Cutting a C₁₄H₁₄ hydrocarbon with one hexagon into fragments: lower bounds in the Hubbard model

The molecule is C₁₄H₁₄, with the SMILES C=CC=CC(=C)C(=C)c1ccccc1. Its 14 carbons, numbered in that order, have one π orbital each, and the 14 bonds are 1–2–3–4–5–6, 7–8, 9–10–11–12–13–14, 5–7, 7–9 and 9–14. The Hamiltonian is H = −Σ tᵢⱼhᵢⱼ + U Σ nᵢ↑nᵢ↓, where hᵢⱼ = Σσ (c†ᵢσ cⱼσ + h.c.) hops along a bond. The hopping tᵢⱼ is 1.1 on 1–2, 3–4, 5–6 and 7–8, 0.9 on 2–3, 4–5, 5–7 and 7–9, and 1 on the other bonds, with U = 4.

We bound E₀, the lowest energy of this finite lattice model with 14 π electrons, using interacting pieces of at most six atoms.

Bounds are rounded outwards (lower ones down, upper ones up). Gaps and percentages come from the printed numbers.

From above, the best determinant found, which breaks spin symmetry with |n↑ − n↓| up to 0.85, gives −6.583 and a matrix-product state of bond dimension 200 gives E₀ ≤ −8.446, with a hopping energy of −14.3. For a lower bound, put xᵢ = nᵢ − 1 and qᵢ = xᵢ²/2. Since Σxᵢ = 0, the on-site terms equal 4Σqᵢ. If H is cut into pieces, E₀ is at least the sum of their lowest eigenvalues, each taken over all electron numbers N and spins S (Anderson's bound).

Start with the bonds. Each term is shared equally among those of the 14 pieces that contain it. Like pieces share a row.

piece | how many | N, S | energy ≥
−1.1h₁₂ + 4q₁ + 2q₂ | 1 | 2, 0 | −1.16271
−0.9h₂₃ + 2(q₂ + q₃) | 1 | 2, 0 | −1.05913
−1.1h₃₄ + 2(q₃ + q₄) | 1 | 2, 0 | −1.41661
−0.9h₄₅ + 2q₄ + (4/3)q₅ | 1 | 2, 0 | −1.15022
−1.1h₅₆ + (4/3)q₅ + 4q₆ | 2 | 2, 0 | −1.23918
−0.9h₅₇ + (4/3)(q₅ + q₇) | 2 | 2, 0 | −1.25283
−h₉,₁₀ + (4/3)q₉ + 2q₁₀ | 2 | 2, 0 | −1.33334
−h₁₀,₁₁ + 2(q₁₀ + q₁₁) | 4 | 2, 0 | −1.23607

So E₀ ≥ −1.16271 − 1.05913 − 1.41661 − 1.15022 − 2×1.23918 − 2×1.25283 − 2×1.33334 − 4×1.23607 = −17.38365. The pieces' ground states disagree: ⟨q₅⟩ is 0.120 in {5, 6} but 0.163 in {5, 7} (the symmetry-averaged trial state has 0.114). Moving a little of a term to the piece where it contributes the higher energy raises the sum.

The next table tunes the shares, then adds a free-electron piece that spans the whole graph (its minimum is −Σ|one-electron levels|), and then lets overlapping pieces trade terms Sᵢ·Sⱼ, xᵢxⱼ and longer hops that cancel in the sum. A piece that lies inside a larger one is dropped. A linking piece is a bond that those rings miss, with its neighbours if that makes at most six.

pieces | how many | atoms in each | equal | tuned | free piece | trades | gap/hopping energy | seconds
bonds | 14 | 2 | −17.384 | −17.305 | −14.047 | −14.047 | 39% | 1.2
stars (an atom and its neighbours) | 11 | 3–4 | −10.890 | −9.457 | −9.457 | −9.411 | 6.7% | 2.4
connected triples | 17 | 3 | −11.771 | −10.371 | −10.326 | −10.284 | 13% | 2.8
hexagons with linking pieces | 6 | 4–6 | −9.852 | −8.770 | −8.770 | −8.716 | 1.9% | 16
connected sets of four | 23 | 4 | −11.666 | −9.200 | −9.200 | −9.024 | 4.0% | 12
bonds with all their neighbours | 11 | 4–6 | −10.642 | −9.055 | −9.055 | −8.916 | 3.3% | 14

For the hexagons with linking pieces, the three steps remove 77%, 0% and 4% of the equal shares' gap.

Here is a whole certificate on the hexagons with linking pieces, with the shares from the column “tuned” rounded. One piece is left with no terms. A piece's slack is its mean in the trial state less its bound.

piece | copies | N, S | energy ≥ | slack
−1.1h₁₂ − 0.85h₂₃ − 0.4h₃₄ + 4q₁ + 3.95q₂ + 3.45q₃ − 0.55q₄ | 1 | 3, 1/2 or 5, 1/2 | −1.606 | 0.040
−0.05(h₂₃ + h₄₅) − 0.15h₃₄ + 0.05q₂ + 0.5q₃ + 0.45q₄ | 1 | 4, 0 | −0.179 | 0.019
−0.55h₃₄ − 0.85h₄₅ − 1.1h₅₆ − 0.45h₅₇ + 0.05q₃ + 4.1q₄ + 4.05q₅ + 4q₆ − 0.05q₇ | 1 | 5, 1/2 | −1.813 | 0.065
−0.45h₅₇ − 1.1h₇₈ − 0.9h₇₉ − 0.4(h₉,₁₀ + h₉,₁₄) − 0.05q₅ + 4.05q₇ + 4q₈ + 3.05q₉ + 0.1(q₁₀ + q₁₄) | 1 | 6, 0 | −1.978 | 0.137
−0.6(h₉,₁₀ + h₉,₁₄) − (h₁₀,₁₁ + h₁₁,₁₂ + h₁₂,₁₃ + h₁₃,₁₄) + 0.95q₉ + 3.9(q₁₀ + q₁₄) + 4(q₁₁ + q₁₂ + q₁₃) | 1 | 6, 0 | −3.206 | 0.075

So E₀ ≥ −1.606 − 0.179 − 1.813 − 1.978 − 3.206 = −8.782. The slacks add up to 0.336, which is this certificate's gap, and 41% of that lies in the piece on {5, 7, 8, 9, 10, 14}. The best entry in the table of all the cuts gives −8.716 ≤ E₀ ≤ −8.446.